Anticommutation bounds for the Kitaev–Ising model on a 7-site fragment of the face-centred cubic lattice

With Pauli matrices X, Y, Z on 7 sites, H is the sum of
−ZᵢZⱼ − XᵢXⱼ on i–j = 2–3, 6–7
−ZᵢZⱼ − YᵢYⱼ on i–j = 4–6, 5–7
−2ZᵢZⱼ on i–j = 1–2, 3–7, 4–5
Bound its lowest eigenvalue E₀.

Bounds, including those on the stars' eigenvalues, are rounded outwards (lower ones down, upper ones up). Percentages come from the printed bounds.

The 11 terms alone give E₀ ≥ −8×1 − 3×2 = −14. If strings P anticommute in pairs, (Σ cP)² = Σ c². Split H into such groups, and add up their minima:
  −X₂X₃ − 2Z₁Z₂ ≥ −√5
  −X₆X₇ − Y₅Y₇ − 2Z₃Z₇ ≥ −√6
  −Y₄Y₆ − 2Z₄Z₅ ≥ −√5
  the 4 terms left, one by one, ≥ −4
So E₀ ≥ −4×1 − 2×√5 − √6 ≥ −10.922.

Halving some terms between two groups does better:
  −Z₂Z₃ ≥ −1
  −X₂X₃ − 2Z₁Z₂ ≥ −√5
  −Z₆Z₇ − 0.5Y₄Y₆ ≥ −√1.25
  −0.5X₆X₇ − Z₅Z₇ ≥ −√1.25
  −0.5X₆X₇ − Y₅Y₇ − 2Z₃Z₇ ≥ −√5.25
  −Z₄Z₆ ≥ −1
  −0.5Y₄Y₆ − 2Z₄Z₅ ≥ −√4.25
So E₀ ≥ −2×1 − √5 − 2×√1.25 − √5.25 − √4.25 ≥ −10.825.

Or split H into stars, each with half of each of one site's bonds. Their lowest eigenvalues are at least −1 for {1}, −1.619 for {2,3,4,5}, −1.367 for {6} and −2.159 for {7}, so E₀ ≥ −11.002.

From above, take a stabilizer state with Z₂Z₃ = Z₆Z₇ = Z₄Z₆ = Z₅Z₇ = Z₁Z₂ = Z₃Z₇ = +1. Then Z₄Z₅ = Z₆Z₇·Z₄Z₆·Z₅Z₇ = +1. The other 4 terms average 0, as each anticommutes with one of these (X₂X₃ with Z₁Z₂, X₆X₇ with Z₄Z₆, Y₄Y₆ with Z₆Z₇, Y₅Y₇ with Z₆Z₇). So E₀ ≤ −3×2 − 4×1 = −10.

Diagonalization certifies −10.51867 ≤ E₀ ≤ −10.51866. Relative to that upper bound, the groups are 2.9% off, the stars 4.6% and the stabilizer state 4.9%. A moment bound minimizes ⟨H⟩ requiring only ⟨O†O⟩ ≥ 0, for O in the span of 1 and:
  the 21 single Paulis (35 moments after symmetry): no gain over −14
  the 11 terms, knowing only which anticommute (Lovász): E₀ ≥ −10.740, 2.1% off
  the terms, with their true products (51 moments): E₀ ≥ −10.740, 2.1% off
  + all strings on a site or bond (137 moments): E₀ ≥ −10.589, 0.67% off
  + products of touching terms (199 moments): E₀ ≥ −10.5215, 0.027% off
  + products of any two terms (304 moments, 0.1 s): E₀ ≥ −10.51867, <0.001% off

Uncertified means of each type of term:
term | Lovász | last relaxation | a ground state
ZZ on 2–3, 6–7 | 0.965 | 0.963 | 0.963
XX | 0.338 | 0.245 | 0.245
ZZ on 4–6, 5–7 | 0.972 | 0.971 | 0.971
YY | 0.370 | 0.277 | 0.277
ZZ on 1–2, 3–7, 4–5 | 0.908 | 0.935 | 0.935